Pairing of 38 active nucleons in orbits of a spherical Nilsson potential: quasi-spin bounds

Above a frozen core, the model keeps six levels (1d3/2, 2s1/2, 0h9/2, 0i13/2, 1f7/2, 1f5/2) at ε = 0, 0.3, 4.3, 5.1, 5.2, 8.5 MeV, with room for Ω = 2, 1, 5, 7, 4, 3 time-reversed pairs. All 38 nucleons are paired (seniority 0). With p_j pairs in level j, and S₊ = Σ S_j₊ creating a pair in any state,
H = 0.6 p₂ + 8.6 p₃ + 10.2 p₄ + 10.4 p₅ + 17 p₆ − G S₊S₋, G = 2 MeV.
Bound the lowest energy E in this sector.

Bounds are rounded outwards (lower ones down, upper ones up), and the terms that go into them to the safe side. Gaps come from the printed numbers, unless stated otherwise.

The levels are quasi-spins 1, 1/2, 5/2, 7/2, 2, 3/2, with S_j₊S_j₋ = p_j(Ω_j − p_j + 1). The Fermi sea p = (2, 1, 5, 7, 4, 0) gives E ≤ 156.6 − 2·(2·1 + 1·1 + 5·1 + 7·1 + 4·1) = 118.6. The total quasi-spin is ≤ 11, so its Casimir gives S₊S₋ ≤ 19·4 = 76 and E ≥ 156.6 − 2·76 = 4.6. The state φ that attains 76 fills each level to 19/22, and has energy (19/22)·207.6 − 152 ≤ 27.3.

Cauchy–Schwarz. Here the hole ordering S₊S₋ = S₋S₊ + 16 does better. With weights w = 0.074, 0.038, 0.221, 0.32, 0.184, 0.163 of sum 1, S₋S₊ ≤ Σ S_j₋S_j₊/w_j, so H ≥ Σ f_j(p_j) − 32 with convex f_j:
f₁ = −(2/0.074)(p + 1)(2 − p), increments 0, 54.1
f₂ = 0.6 p − (2/0.038)(p + 1)(1 − p), increments 53.2
f₃ = 8.6 p − (2/0.221)(p + 1)(5 − p), increments −18.5, −0.4, 17.6, 35.7, 53.8
f₄ = 10.2 p − (2/0.32)(p + 1)(7 − p), increments −21.1, −8.6, 4.0, 16.5, 29.0, 41.5, 54.0
f₅ = 10.4 p − (2/0.184)(p + 1)(4 − p), increments −11.3, 10.4, 32.1, 53.9
f₆ = 17 p − (2/0.163)(p + 1)(3 − p), increments 4.7, 29.3, 53.8
The 19 smallest increments end at 53.8 (next: 53.9) and give p = (1, 1, 5, 6, 3, 3), so E ≥ −54.06 + 0.6 + 43 + 17.45 − 12.28 + 51 − 32 ≥ 13.7.

Pair vibrations (RPA). Close the lowest five levels, with 19 pairs and energy 156.6. Let b = S_j₋/√Ω_j above and S_j₊/√Ω_j below. Then b†b is at most the number of excitations and [b, b†] ≤ 1, so Bogoliubov's sum of squares for true bosons, if stable, still bounds H from below. Give the bosons the coupling 0.2, and bound the other 1.8 of G by the Casimir. The modes solve
2/z + 1/(z − 0.6) + 5/(z − 8.6) + 7/(z − 10.2) + 4/(z − 10.4) + 3/(17 − z) = 1/0.2.
At z = 14.17 the left side is at most 0.1412 + 0.0737 + 0.8977 + 1.7633 + 1.0611 + 1.0601 < 1/0.2, so this chemical potential is stable, and the roots below that are ≤ 0.22, 0.84, 8.99, 10.33 and 14.17. Their shifts from the closed levels give the zero-point energy, so E ≥ 156.6 − (0.22 − 0) − (0.84 − 0.6) − (8.99 − 8.6) − (10.33 − 10.2) − (14.17 − 10.4) − 1.8·76 ≥ 15.0.

Two-level pieces. Write H as a sum of five pieces, each with one step of the spectrum and a share of G, so that E is at least the sum of their minima. With q pairs above level k, a piece is tridiagonal in q, for two quasi-spins that Perron–Frobenius makes maximal.
k | piece | quasi-spins | q | lowest ≥
1 | 0.6 q − 0.04 S₊S₋ | 1, 10 | 17 to 19 | 7.261
2 | 8 q − 0.72 S₊S₋ | 3/2, 19/2 | 16 to 19 | 75.575
3 | 1.6 q − 0.24 S₊S₋ | 4, 7 | 11 to 14 | 0.823
4 | 0.2 q − 0.04 S₊S₋ | 15/2, 7/2 | 4 to 7 | −1.860
5 | 6.6 q − 0.96 S₊S₋ | 19/2, 3/2 | 0 to 3 | −56.652
Piece 1 has diagonal (7.4, 8.56, 9.88) and off-diagonal −0.04·(√108, √76). Shifted by −7.261, its pivots are 0.139, 0.0558, 0.44 > 0.
Piece 2 has diagonal (79.76, 96.4, 115.92, 138.32) and off-diagonal −0.72·(√153, 12, √57). Shifted by −75.575, its pivots are 4.19, 1.87, 0.484, 1.7 > 0.
Piece 3 has diagonal (5.12, 7.2, 10.24, 14.24) and off-diagonal −0.24·(√288, √364, √252). Shifted by −0.823, its pivots are 4.30, 2.52, 1.09, 0.042 > 0.
Summing all five, E ≥ 25.14.

Barta. No off-diagonal element of H is positive, so E is at least the least local energy Hψ/ψ of any ψ > 0. With the amplitude Π x_j^p_j on each placement of the 19 pairs, Hψ/ψ = Σ 2ε_j p_j − G[19 + (Σ p_j/x_j)(Σ (Ω_j − p_j) x_j)]. For x = 1, 0.9919, 0.8412, 0.8115, 0.8078, 0.6851, the five lowest of the 49 fillings p and the highest are
(2, 1, 5, 7, 1, 3): 176.4 − 2·(19 + 23.195·2.4234) ≥ 25.978
(2, 1, 5, 6, 2, 3): 176.6 − 2·(19 + 23.2006·2.4271) ≥ 25.979
(2, 1, 5, 5, 3, 3): 176.8 − 2·(19 + 23.2062·2.4308) ≥ 25.980
(2, 1, 5, 4, 4, 3): 177 − 2·(19 + 23.2119·2.4345) ≥ 25.981
(0, 0, 5, 7, 4, 3): 207 − 2·(19 + 23.9006·2.9919) ≥ 25.983
(0, 1, 5, 7, 4, 2): 190.6 − 2·(19 + 23.4491·2.6851) ≥ 26.673
So E ≥ 25.978.

The projected BCS state (S₁₊ + 0.99 S₂₊ + 0.84 S₃₊ + 0.81 S₄₊ + 0.8 S₅₊ + 0.68 S₆₊)¹⁹|0⟩/19! has a squared norm of about 0.805, the t¹⁹ coefficient of (1 + t)² (1 + 0.9801 t) (1 + 0.7056 t)⁵ (1 + 0.6561 t)⁷ (1 + 0.64 t)⁴ (1 + 0.4624 t)³. It has ⟨p⟩ ≈ 1.81, 0.905, 4.36, 6.04, 3.44, 2.44 and, from unrounded values, Σ 2ε_j⟨p_j⟩ ≤ 176.9073 and ⟨S₊S₋⟩ ≥ 75.40048, so E ≤ 176.9073 − 2·75.40048 ≤ 26.107. Barta's least and greatest local energies Hψ/ψ for a converged ψ > 0 (49 components, 20 ms) give 26.104 ≤ E ≤ 26.105, with ⟨p⟩ ≈ 1.81, 0.905, 4.36, 6.04, 3.44, 2.45. That upper bound is a gain of 92.495 MeV on the sea, of which this projected state misses 0.0022%.

The column G = 2 gives the gap from each lower bound above to 26.105, as a share of that gain. The other two use their own gains, and retuned, unrounded bounds.
method | G = 0.5 | G = 2 | G = 8 | time
Casimir | 174% | 23% | 5.2% | <1 ms
Cauchy–Schwarz | 30% | 13% | 11% | 60 ms
bosons | 36% | 12% | 2.7% | 0.2 s
two-level pieces | 19% | 1.0% | 0.059% | 0.2 s
Barta | 7.1% | 0.14% | 0.0072% | 40 ms